14 s and d bosons between the U(5), O(6) and SU(3) limits: the lowest L = 2 level

In the interacting boson model of a nucleus, 14 bosons occupy one s and five d states. With n_d the number of d bosons, d̃_m = (−1)^m d_(−m) and T_k = [d† × d̃] coupled to rank k,
H = 50 n_d − Q·Q − T₄·T₄, Q = d†s + s†d̃ − 0.8 (√7/2) T₂,
in units of the quadrupole strength. Bound E, the lowest energy with angular momentum L = 2.

After allowing for any numerical error, bounds are rounded outwards (lower ones down, upper ones up), and gaps come from the printed numbers. In the pair matrices, diagonal elements are rounded down, and the others away from zero.

Q = 0.2 Q′ + 0.8 Q″ mixes generators of O(6) and SU(3), so Q·Q = 0.2 Q′·Q′ + 0.8 Q″·Q″ − 0.28 T₂·T₂. In the labels σ of O(6) and τ of O(5), Q′·Q′ = σ(σ + 4) − τ(τ + 3), while Q″·Q″ = C/2 − 3L(L + 1)/8 with the SU(3) Casimir C = λ² + μ² + λμ + 3λ + 3μ, and T₂·T₂ = [4n_d(n_d + 5) − 4τ(τ + 3) + L(L + 1)]/14. Also T₄·T₄ = 18n_d(n_d + 5)/35 − [3τ(τ + 3) + L(L + 1)]/14. So at L = 2, H = f − 0.2 σ(σ + 4) − 0.4 C, with f = (1674/35) n_d − (76/175) n_d² + (117/350) τ(τ + 3) + 411/175, and E is at least the sum of the parts' minima. This L allows τ = 1, 2, 4, 5, 7, … with n_d = τ, τ + 2, …, and f is least at n_d = 1, τ = 1. With σ ≤ 14 and C ≤ 28·31 (at λ = 28, μ = 0), E ≥ 51.08 − 50.4 − 347.2 ≥ −346.52. The first two parts both conserve τ, and together are tridiagonal in n_d, since σ(σ + 4) = 14·18 − P†P with P = d̃·d̃ − s². At τ = 1 the diagonal is (31.88, 20591/175, 7111/35, 50471/175, 65339/175, 80159/175, 94931/175) and the off-diagonal −0.2·(√2184, √3960, √4752, √4368, √3000, √1224), with no eigenvalue below 30.86. Next, τ = 2 has none below 74.50, τ = 4 none below 162.58 and τ = 5 none below 206.99, nor do the remaining τ. So E ≥ 30.86 − 347.2 ≥ −316.34.

H is also a sum over 91 pairs, once one-body terms are shared among 13 partners. On the pair states (s², d²) of spin 0, (sd, d²) of spin 2 and d² of spin 4, the pair Hamiltonian, rounded so that its lowest eigenvalues can only fall, is [−0.7693, −4.4722; −4.4722, 1.2492], [1.16, 2.9934; 2.9934, 6.5406] and 6.4206, with lowest eigenvalues ≥ −4.3448, −0.1744 and 6.4206. So E ≥ 91·(−4.3448) ≥ −395.38. Fixing ⟨L·L⟩ = 6 gives −193.12. That optimum is no state, since its unrounded moments give ⟨|d†s − s†d̃|²⟩ ≈ −150 and ⟨T₃·T₃⟩ ≈ −15.

Squares of one-body operators can't be negative, so they can be subtracted from H first, as can any multiple of L·L − 6, which vanishes in this sector. The best choice, rounded, is O₁†·O₁ + 0.831 (L·L − 6), with O₁ = −0.54 d†s + 1.02 s†d̃ + 0.39 (√7/2) T₂. The pair matrices become [−0.9388, −2.0089; −2.0089, 9.7755], [−0.7135, 2.6432; 2.6432, 10.7274] and −1.2928, with lowest eigenvalues ≥ −1.3031, −1.2947 and −1.2928. So E ≥ 91·(−1.3031) ≥ −118.59. Unrounded, the bound is −118.32. Reoptimized, it falls to −149.88 without the squares of rank 2, while any other one kind can be left out to these digits.

The lowest L = 2 states of the three symmetry limits, and diagonalization (564 states), give upper bounds. The relaxations' moments are uncertified.
source | bound on E | ⟨n_d⟩ | ⟨n_d²⟩ | ⟨Q·Q⟩ | ⟨T₄·T₄⟩
U(5) vibrator | ≤ −44.91 | 1.00 | 1.00 | 93.12 | 1.80
O(6) γ-soft rotor | ≤ 3.00 | 6.20 | 42.23 | 270.63 | 36.37
SU(3) rotor | ≤ 10.72 | 9.02 | 84.75 | 378.33 | 62.19
diagonalization | ≤ −105.11 | 3.43 | 15.29 | 262.20 | 14.64
with squares (40 ms) | ≥ −118.32 | 2.90 | 14.10 | 249.69 | 13.51
pairs and L·L (20 ms) | ≥ −193.12 | 2.65 | 37.17 | 294.16 | 31.70
So −118.32 ≤ E ≤ −105.11, with the lower bound from the unrounded squares, which aren't printed. Relative to the quadrupole energy 262.20, the gaps are 92% for the separate Casimirs, 81% for the tridiagonal bound, 34% for pairs with ⟨L·L⟩ fixed and 5.0% with squares. Those last two fix only the mean of L·L, and mixing 3/406 of the true L = 28 level into the L = 0 one meets that at the energy (3/406)·584.28 + (403/406)·(−117.50) ≈ −112.31, which no positivity condition could exclude.

Two lower bounds and the upper bound, for even L up to 8:
L | tridiagonal | with squares | E ≤
0 | −362.05 | −123.30 | −117.50
2 | −316.34 | −118.32 | −105.11
4 | −267.22 | −106.63 | −84.69
6 | −214.70 | −88.12 | −57.22
8 | −158.79 | −62.71 | −23.44
E(2) − E(0) lies between −0.82 and 18.19, so these bounds don't order the two.